Density-matrix conditions for a nine-site piece of the triangular lattice in the Hubbard model

The sites, with one orbital each, lie on a triangular grid:

 1   2   3       4
       5   6   7   8
         9

The 12 nearest-neighbour bonds are 1–2–3, 5–6–7–8, 2–5, 3–5, 3–6, 4–7, 4–8, 5–9 and 6–9. The Hamiltonian is H = −t Σ hᵢⱼ + U Σ nᵢ↑nᵢ↓, where hᵢⱼ = Σσ (c†ᵢσ cⱼσ + h.c.) hops along a bond. Here t = 1 and U = 6, so energies are in units of t.

We bound E₀, the lowest energy of this finite lattice model with six electrons and any spin, by minimizing ⟨H⟩ under conditions that every two-electron density matrix obeys. The dual solutions are verified in interval arithmetic.

Bounds are rounded outwards (lower ones down, upper ones up). Gaps, gains and their percentages come from the printed numbers.

The one-electron levels are −3.089, −2.044, −1.039, 0, 0.355, 1, 1.203, 1.585 and 2.029, so six free electrons close a shell below a gap of 1.039. The best determinant found, which breaks spin symmetry with |n↑ − n↓| up to 0.90, gives E₀ ≤ −7.209 and a Lanczos vector of spin 0 over 7056 determinants gives E₀ ≤ −8.945, a correlation energy of 1.736.

Averaged over spin rotations and the symmetry (4↔8), the one- and two-electron density matrices have 1218 distinct entries, which fix ⟨H⟩ and are tied by ⟨Σnᵢ⟩ = 6 and ⟨c†c(Σnᵢ − 6)⟩ = 0. Condition D asks for ⟨A†A⟩ ≥ 0 for every combination A of products cc, which gives blocks of 45 singlet and 36 triplet pairs. Alone, it lets all 15 electron pairs take the ground state of two electrons with the one-body terms divided by 5. That energy is at least −1.0618 for a singlet and −1.0265 for a triplet, so E₀ ≥ 15×(−1.0618) = −15.9270. This puts 5.05 electrons in one orbital.

Q does the same for c†c†, and G for c†c less a constant, with 81 charge and 81 spin operators. T1 and T2 ask for ⟨A†A + AA†⟩ ≥ 0 with A made of ccc or of c†cc, in which three-electron terms cancel. Here their terms lie on at most two sites or on one of the 16 connected triples. Symmetry splits the blocks further.

conditions | largest block | seconds | E₀ ≥ | gap/correlation energy
DQ | 37 | 0.9 | −10.769 | 105%
DG | 65 | 1.3 | −9.323 | 22%
DQG | 65 | 2.0 | −9.240 | 17%
DQG + T1 | 86 | 2.4 | −9.158 | 12%
DQG + T2 terms within a bond | 71 | 2.3 | −9.220 | 16%
DQG + T2 terms on any two sites | 179 | 3.2 | −9.138 | 11%
DQG + T1 + T2 | 266 | 8.7 | −9.035 | 5.2%

The optima found violate the missing conditions by these lowest eigenvalues, for A with a unit vector of coefficients over distinct products of spin orbitals.

optimum | Q (singlet, triplet) | G (charge, spin) | T1 (spin ½, 3/2) | T2 (spin ½, 3/2)
D | −1.9, −1.9 | −3.3, −10 | −1.7, −1.4 | −6.8, −7.0
DQ | imposed | −0.18, −0.33 | −0.067, −0.037 | −0.33, −0.33
DG | −0.073, ≥ 0 | imposed | −0.049, ≈ 0 | −0.067, −0.017
DQG | imposed | imposed | −0.017, ≥ 0 | −0.033, −0.014
DQG + T1 | imposed | imposed | imposed | −0.025, −0.012

A most violated T2 operator at the DQG optimum has 4%, 70% and 26% of its weight on one, two and three sites. Of the 0.205 that T1 and T2 gain together, T1 alone brings 40% and T2 within bonds 10%. Taking one block out of DQG lowers its unrounded bound by 1.720 for D's singlets, 0.450 for G's spin block, 0.083 for Q's singlets, 0.049 for G's charge block and 0.017 for D's triplets, and by under 0.001 for Q's triplets. Some of the uncertified optimal moments compare with the symmetry-averaged trial state's as follows.

moment | DQ | DQG | all five | trial state
⟨n₁⟩ | 0.649 | 0.753 | 0.766 | 0.784
⟨n₂⟩ | 0.741 | 0.705 | 0.715 | 0.722
⟨n₃⟩ | 0.592 | 0.586 | 0.585 | 0.574
⟨n₄⟩ | 0.684 | 0.669 | 0.661 | 0.661
⟨n₅⟩ | 0.640 | 0.611 | 0.613 | 0.609
⟨n₁↑n₁↓⟩ | 0.006 | 0.008 | 0.013 | 0.015
⟨n₂↑n₂↓⟩ | 0.015 | 0.032 | 0.042 | 0.046
⟨n₃↑n₃↓⟩ | 0.002 | 0.017 | 0.023 | 0.025
⟨n₄↑n₄↓⟩ | 0.007 | 0.026 | 0.029 | 0.029
⟨n₅↑n₅↓⟩ | 0.005 | 0.028 | 0.033 | 0.036
⟨h₁₂⟩ | 1.138 | 0.973 | 0.977 | 0.999
⟨h₂₃⟩ | 0.995 | 0.912 | 0.953 | 0.968
⟨h₂₅⟩ | 0.600 | 0.633 | 0.634 | 0.606
⟨h₃₅⟩ | 0.963 | 0.924 | 0.922 | 0.928
⟨h₃₆⟩ | 0.583 | 0.630 | 0.618 | 0.604
⟨S₁·S₂⟩ | −0.370 | −0.234 | −0.257 | −0.279
⟨S₂·S₃⟩ | −0.283 | −0.152 | −0.153 | −0.152
⟨S₂·S₅⟩ | −0.101 | −0.067 | −0.060 | −0.050
⟨S₃·S₅⟩ | −0.261 | −0.143 | −0.144 | −0.144
natural occupation 2 | 1.922 | 1.822 | 1.826 | 1.818
natural occupation 3 | 1.720 | 1.524 | 1.579 | 1.643
natural occupation 4 | 0.078 | 0.275 | 0.285 | 0.275
natural occupation 5 | 0.078 | 0.152 | 0.129 | 0.112

As U varies, the first three rungs give these lower bounds.

U | best determinant | trial spin | E₀ ≤ | DQ | DG | DQG | last gap/correlation energy
−4 | −17.098 | 0 | −18.427 | −61.702 | −18.628 | −18.601 | 13%
1 | −11.3110 | 0 | −11.4122 | −11.650 | −11.4265 | −11.4217 | 9.4%
2 | −10.288 | 0 | −10.673 | −11.294 | −10.733 | −10.713 | 10%
4 | −8.526 | 0 | −9.623 | −10.940 | −9.836 | −9.779 | 14%
8 | −6.377 | 0 | −8.483 | −10.669 | −9.004 | −8.902 | 20%
16 | −5.183 | 0 | −7.568 | −10.490 | −8.459 | −8.296 | 31%